Temple's inequality by Wick ordering in two dimensions

(a) A particle in two dimensions has H = −∇² + V with V = x⁴/10 + y⁴/5 + x² − xy/5 + 4y² (ħ²/2m = 1). E₀ is its lowest energy. Enclose E₀ from the mean and variance of H in a Gaussian.
(b) As in (a), with V = x⁴/5 + y⁴/5 + x² − xy/5 + 4y².
(c) As in (a), with V = 2x⁴ + y⁴/5 + x² − xy/5 + 4y².

Bounds are rounded outwards (lower ones down, upper ones up), and energy variances are rounded up. Gaps and percentages come from the rounded numbers as printed.

(a) The ground state is unchanged by every reversal of coordinates that keeps V; let E₁ be the next such level. With V₀ = x² + 4y²,
  V − V₀ = (1/10)(x² − 5y²/4)² + 7y⁴/160 + (1/4)(xy − 2/5)² − 1/25
V₀'s first such excited state is the one that grows as x² times its Gaussian, at 1 + 2 + 2 + 2 = 7, so E₁ ≥ 7 − 1/25 > 69/10 = ρ. If E₁ ≥ ρ, then (H − E₀)(H − ρ) ≥ 0, so a state of mean energy η < ρ and variance σ² gives Temple's bounds η − σ²/(ρ − η) ≤ E₀ ≤ η.

If a Gaussian φ² gives x the variance α, the Wick powers :x²: = x² − α, :x³: = x³ − 3αx and :x⁴: = x⁴ − 6αx² + 3α² are orthogonal, with ⟨(:xⁿ:)²⟩ = n!αⁿ. Mixed powers are their products. In them, the constant term of Hφ/φ is η and the rest gives σ².

Take φ = e^(−x²/2 − y²), with variances (1/2, 1/4). Then
  Hφ/φ = x⁴/10 + y⁴/5 − xy/5 + 3
    = (1/10):x⁴: + (1/5):y⁴: + (3/10):x²: − (1/5):xy: + (3/10):y²: + 249/80
  σ² = (1/10)²(3/2) + (1/5)²(3/32) + (3/10)²(1/2) + (1/5)²(1/8) + (3/10)²(1/8) ≤ 0.08
with 56% of that from :x²:. So η = 249/80 and E₀ ≥ 249/80 − 0.08/(69/10 − 249/80) = 14987/4848 > 3.0913.

So 3.0913 ≤ E₀ ≤ 3.1125, a gap of 0.68% of the zero-point energy. Numerically (uncertified) E₀ ≈ 3.10061. On the same scale the lower bound misses it by 0.30%, and the upper by 0.38%.

(b) With V₀ = 9x²/4 + 4y²,
  V − V₀ = (1/5)(x² − y²/8 − 25/8)² + (63/320)(y² − 25/63)² + (1/20)(xy − 2)² − 688/315
V₀'s first such excited state is the one that grows as x² times its Gaussian, at 3/2 + 2 + 3 + 3 = 19/2, so E₁ ≥ 19/2 − 688/315 > 73/10 = ρ.

Take φ = e^(−3x²/4 − y²), with variances (1/3, 1/4). Then
  Hφ/φ = x⁴/5 + y⁴/5 − 5x²/4 − xy/5 + 7/2
    = (1/5):x⁴: + (1/5):y⁴: − (17/20):x²: − (1/5):xy: + (3/10):y²: + 51/16
  σ² = (1/5)²(8/27) + (1/5)²(3/32) + (17/20)²(2/9) + (1/5)²(1/12) + (3/10)²(1/8) ≤ 0.191
with 84% of that from :x²:. So η = 51/16 and E₀ ≥ 51/16 − 0.191/(73/10 − 51/16) > 3.1410.

Take φ = e^(−3x²/5 − 21y²/20), with variances (5/12, 5/21). Then
  Hφ/φ = x⁴/5 + y⁴/5 − 11x²/25 − xy/5 − 41y²/100 + 33/10
    = (1/5):x⁴: + (1/5):y⁴: + (3/50):x²: − (1/5):xy: − (87/700):y²: + 37129/11760
  σ² = (1/5)²(625/864) + (1/5)²(5000/64827) + (3/50)²(25/72) + (1/5)²(25/252) + (87/700)²(50/441) ≤ 0.039
with 74% of that from :x⁴:. So η = 37129/11760 and E₀ ≥ 37129/11760 − 0.039/(73/10 − 37129/11760) > 3.1478.

So 3.1478 ≤ E₀ ≤ 3.1573, a gap of 0.30% of the zero-point energy. Numerically (uncertified) E₀ ≈ 3.15369. On the same scale the lower bounds 3.1410 and 3.1478 miss it by 0.40% and 0.19%, and the upper bounds 3.1875 and 3.1573 by 1.1% and 0.11%.

(c) With V₀ = 4x² + 4y²,
  V − V₀ = 2(x² − y²/8 − 3/4)² + (27/160)(y² − 10/9)² + (1/2)(xy − 1/5)² − 203/150
V₀'s first such excited state is the one that grows as x² times its Gaussian, at 2 + 2 + 4 + 4 = 12, so E₁ ≥ 12 − 203/150 > 53/5 = ρ.

Take φ = e^(−x² − y²), with variances (1/4, 1/4). Then
  Hφ/φ = 2x⁴ + y⁴/5 − 3x² − xy/5 + 4
    = 2:x⁴: + (1/5):y⁴: − (1/5):xy: + (3/10):y²: + 293/80
  σ² = 2²(3/32) + (1/5)²(3/32) + (1/5)²(1/16) + (3/10)²(1/8) ≤ 0.393
with 95% of that from :x⁴:. So η = 293/80 and E₀ ≥ 293/80 − 0.393/(53/5 − 293/80) > 3.605.

So 3.605 ≤ E₀ ≤ 3.663, a gap of 1.6% of the zero-point energy. Numerically (uncertified) E₀ ≈ 3.6432. On the same scale the lower bound misses it by 1.0%, and the upper by 0.54%.